Ground state of 17 particles with the Yukawa repulsion exp(−2r)/r on an open cylinder

17 identical classical particles lie on the cylinder ρ = 1, 0 ≤ z ≤ 2 (ρ is the distance from the z axis). Each of the 136 pairs adds v = exp(−2r)/r, with r the straight-line distance. Enclose the lowest energy E₀ over all configurations.

Bounds, including the cost of any other n, are rounded outwards (lower ones down, upper ones up). Gaps come from the printed bounds.

The tangent in r² at r = 2.06 gives v ≥ 0.028073 − 0.0047572r² (rounded outwards). All points lie in a ball of squared radius 2, so Σ_pairs r² ≤ 578, and E₀ ≥ 1.06. A regular 17-gon at ρ = 1 has the distances 0.367, 0.722, 1.053, 1.347, 1.596, 1.79, 1.924, 1.991. Unrounded, they give v = 1.30, 0.326, 0.116, 0.0501, 0.0257, 0.0156, 0.0111, 0.00936, so E₀ ≤ 31.6.

The best of 600 numerical descents (point group C2v), with its particles grouped by place on the meridian, and with distances and energies from the unrounded positions:
particles | ρ | z | azimuths φ (°) | nearest r | Σv within
6 | 1 | 0 | 0 61 123 184 243 301 | 0.96 to 1.02 | 0.9505
5 | 1 | 1 | 23 92 161 233 311 | 1.02 to 1.13 | 0.4685
6 | 1 | 2 | 0 61 123 184 243 301 | 0.96 to 1.02 | 0.9505
Pairs between rows add 1.1836 (1 with 2), 0.1465 (1 with 3), 1.1836 (2 with 3). The total, verified and rounded up, gives E₀ ≤ 4.884.

Let K(x, x′) = Σ_m K_m(s, s′) cos m(φ − φ′), s being the place on the meridian. If each K_m is a positive semidefinite form in a few functions of s, then Σ_ij K, with i = j included, is a sum of squares. Subtracting it and sharing the one-body terms among the pairs gives E₀ ≥ 136 min [v − 2K(x, x′) + W(x) + W(x′)] with W = −K(x, x)/16. With functions adapted to the trial configuration above, a semidefinite program picks K at sampled positions, and the minimum is then bounded rigorously on small cells that cover all positions. Its dual, the relaxed optimum, is a pair distribution that no configuration need have. The table gives its (uncertified) particle count and mean z in zones cut midway between the rows above. Gaps are relative to 17a|v′(a)| = 6.59, with a = 1.02 the median nearest distance.
functions for m = 0, 1, … | relaxed optimum | lower bound | gap | seconds
4 2 1 | 8.05 at 0.02, 1.03 at 1.05, 7.92 at 1.98 | 2.34 | 39% | 6.2
4 3 3 2 | 6.58 at 0.02, 3.83 at 1, 6.59 at 1.98 | 4.176 | 11% | 5.5
6 5 4 4 3 2 | 6.03 at ≈0, 4.95 at 1, 6.02 at 2 | 4.821 | 0.96% | 7.1
8 7 6 6 5 5 4 3 1 | 5.94 at ≈0, 5.12 at 1, 5.94 at 2 | 4.859 | 0.38% | 7.5
10 9 9 8 8 8 7 6 6 5 3 1 | 5.93 at ≈0, 5.15 at 1, 5.92 at 2 | 4.865 | 0.29% | 13

A harmonic costs nothing on a thin ring where its own sum vanishes. On the trial's first row of 6, the unrounded angles give Σ_ij cos m(φ − φ′) = 0.01, 0.0008, 0.0003, 0.001, 0.29, 35.17, 0.54, 0.02, 0.003, 0.002, 1.41 for m = 1 to 11. Of the best kernel's gap of 0.019 (with shares from unrounded values), 78% is the trial's Σ_ij K, led by m = 5 (27%), m = 6 (18%), m = 1 (17%) and m = 0 (7%). Passing from sampled positions to whole cells loses 10%, and the rest is pairs above the minimum.

The number n of particles with 0.5 < z < 1.5 is 5 in the trial and 5.15 in the best kernel's relaxed optimum. Once n is fixed, pairs with two, one or no particles there can have separate minima. For n = 5 a new kernel gives 10 × 0.028303 + 60 × 0.036466 + 66 × 0.036333 ≥ 4.868. One more kernel is made for n = 0 to 4 together and one for n = 6 to 17 together (44 s in all), and each n takes the best bound from any kernel, the earlier ones included:
n | E, at least
0 to 2 | 5.222
3 | 5.114
4 | 4.959
5 | 4.868
6 | 4.990
7 | 5.186
8 to 17 | 5.362
Every ground state thus has n = 5, and any other n costs at least 0.075 more. In all, 4.868 ≤ E₀ ≤ 4.884, a gap of 0.24% against the tangent's 58%.